Which solvable potential comes closest to a sum of two powers?

In the continuum in three dimensions, H = −∇² + V(r) (ħ = 1, mass ½), with V(r) = r² + 0.2√r. With n radial nodes, bound the levels (n = 0, ℓ = 0), (n = 0, ℓ = 1), (n = 1, ℓ = 0) and (n = 2, ℓ = 0) by pointwise comparison with solvable potentials. Errors, in brackets, are relative to the kinetic energy.

Bounds are rounded outwards (lower ones down, upper ones up). Errors and the gap come from the printed numbers.

Let U be V plus the centrifugal term. If U − W ≥ c everywhere, min–max puts each level above c plus W's level, and U − W ≤ c puts it below. Each c is proved in interval arithmetic, for rounded parameters. Only some of the forms tried are listed. On each side the last is the best, leaving aside any that barely improves on a simpler one. Errors are measured from the middle of the node count's interval.

For n = 0, ℓ = 0, U = r² + 0.2√r, and a validated node count gives 3.2069 < E < 3.2070, with a kinetic energy near 1.53.
- The oscillator form, W = s(s − 1)/r² + b²r², has the level b(4n + 2s + 1). With s = 1 and b = 1: W = r² and U − W ≥ 0, tightest at r = 0. Adding 1·3 ≈ 3.000 gives E ≥ 3.00 (14%).
- Pseudoharmonic, with s = 0.98 and b = 1: W = −0.0196/r² + r² and U − W ≥ 0.2072, tightest at r ≈ 0.69. Adding 1·2.96 ≈ 2.9600 gives E ≥ 3.167 (2.6%).
- The Pöschl–Teller form, W = α²s(s − 1)/sinh²(αr) − α²b(b + 1) sech²(αr), has the level −α²(b − s − 2n)² if b > s + 2n. With α = 0.095, s = 0.99 and b = 113: W = −0.0000893475/sinh²(0.095r) − 116.26005 sech²(0.095r) and U − W ≥ 116.4249, tightest at r ≈ 0.68. Adding −(0.095·112.01)² ≈ −113.2298 gives E ≥ 3.195 (0.78%).
- Oscillator, with s = 1 and b = 1.02: W = 1.0404r² and U − W ≤ 0.1611, tightest at r ≈ 1.2. Adding 1.02·3 ≈ 3.0600 gives E ≤ 3.222 (0.98%).
- From above, the search found no gain from moving s away from 1 in the oscillator form.
The gap is 1.8%. This is how far the two best curves lie from U:
r | 0.3 | 0.62 | 1.1 | 1.6 | 2.2
probability inside r | 2% | 15% | 52% | 84% | 98%
Pöschl–Teller, below | 0.0503 | 0.0004 | 0.0027 | 0.0067 | 0.0398
oscillator, above | 0.0552 | 0.0191 | 0.0002 | 0.0115 | 0.0600

For n = 0, ℓ = 1, U = r² + 0.2√r + 2/r², and a validated node count gives 5.24159 < E < 5.24160, with a kinetic energy near 2.53.
- Pseudoharmonic, with s = 1.97 and b = 1: W = 1.9109/r² + r² and U − W ≥ 0.2806, tightest at r ≈ 1.3. Adding 1·4.94 ≈ 4.9400 gives E ≥ 5.220 (0.85%).
- Pöschl–Teller, with α = 0.055, s = 1.99 and b = 335: W = 0.0059595525/sinh²(0.055r) − 340.494 sech²(0.055r) and U − W ≥ 340.69691, tightest at r ≈ 1.3. Adding −(0.055·333.01)² ≈ −335.45937 gives E ≥ 5.2375 (0.16%).
- Oscillator, with s = 2 and b = 1.01: W = 2/r² + 1.0201r² and U − W ≤ 0.2033, tightest at r ≈ 1.8. Adding 1.01·5 ≈ 5.0500 gives E ≤ 5.254 (0.49%).

For n = 1, ℓ = 0, U = r² + 0.2√r, and a validated node count gives 7.2503 < E < 7.2504, with a kinetic energy near 3.53.
- Oscillator, with s = 1 and b = 1: W = r² and U − W ≥ 0, tightest at r = 0. Adding 1·7 ≈ 7.000 gives E ≥ 7.00 (7.1%).
- Pseudoharmonic, with s = 0.98 and b = 1: W = −0.0196/r² + r² and U − W ≥ 0.2072, tightest at r ≈ 0.69. Adding 1·6.96 ≈ 6.9600 gives E ≥ 7.167 (2.4%).
- Pöschl–Teller, with α = 0.065, s = 0.99 and b = 241: W = −0.0000418275/sinh²(0.065r) − 246.41045 sech²(0.065r) and U − W ≥ 246.5777, tightest at r ≈ 0.64 and 2.1. Adding −(0.065·238.01)² ≈ −239.3410 gives E ≥ 7.236 (0.41%).
- Oscillator, with s = 1 and b = 1.01: W = 1.0201r² and U − W ≤ 0.2033, tightest at r ≈ 1.8. Adding 1.01·7 ≈ 7.0700 gives E ≤ 7.274 (0.67%).

For n = 2, ℓ = 0, U = r² + 0.2√r, and a validated node count gives 11.2790 < E < 11.2791, with a kinetic energy near 5.53.
- Oscillator, with s = 1 and b = 1: W = r² and U − W ≥ 0, tightest at r = 0. Adding 1·11 ≈ 11.000 gives E ≥ 11.00 (5.0%).
- Pseudoharmonic, with s = 0.98 and b = 1: W = −0.0196/r² + r² and U − W ≥ 0.207, tightest at r ≈ 0.69. Adding 1·10.96 ≈ 10.960 gives E ≥ 11.16 (2.2%).
- Pöschl–Teller, with α = 0.048, s = 0.99 and b = 441: W = −0.0000228096/sinh²(0.048r) − 449.100288 sech²(0.048r) and U − W ≥ 449.2606, tightest at r ≈ 2.8. Adding −(0.048·436.01)² ≈ −438.0013 gives E ≥ 11.259 (0.36%).
- Oscillator, with s = 1 and b = 1.01: W = 1.0201r² and U − W ≤ 0.2033, tightest at r ≈ 1.8. Adding 1.01·11 ≈ 11.1100 gives E ≤ 11.314 (0.63%).

By these comparisons, the step from (n = 0, ℓ = 1) up to (n = 1, ℓ = 0) is between 1.982 and 2.037, which proves their order.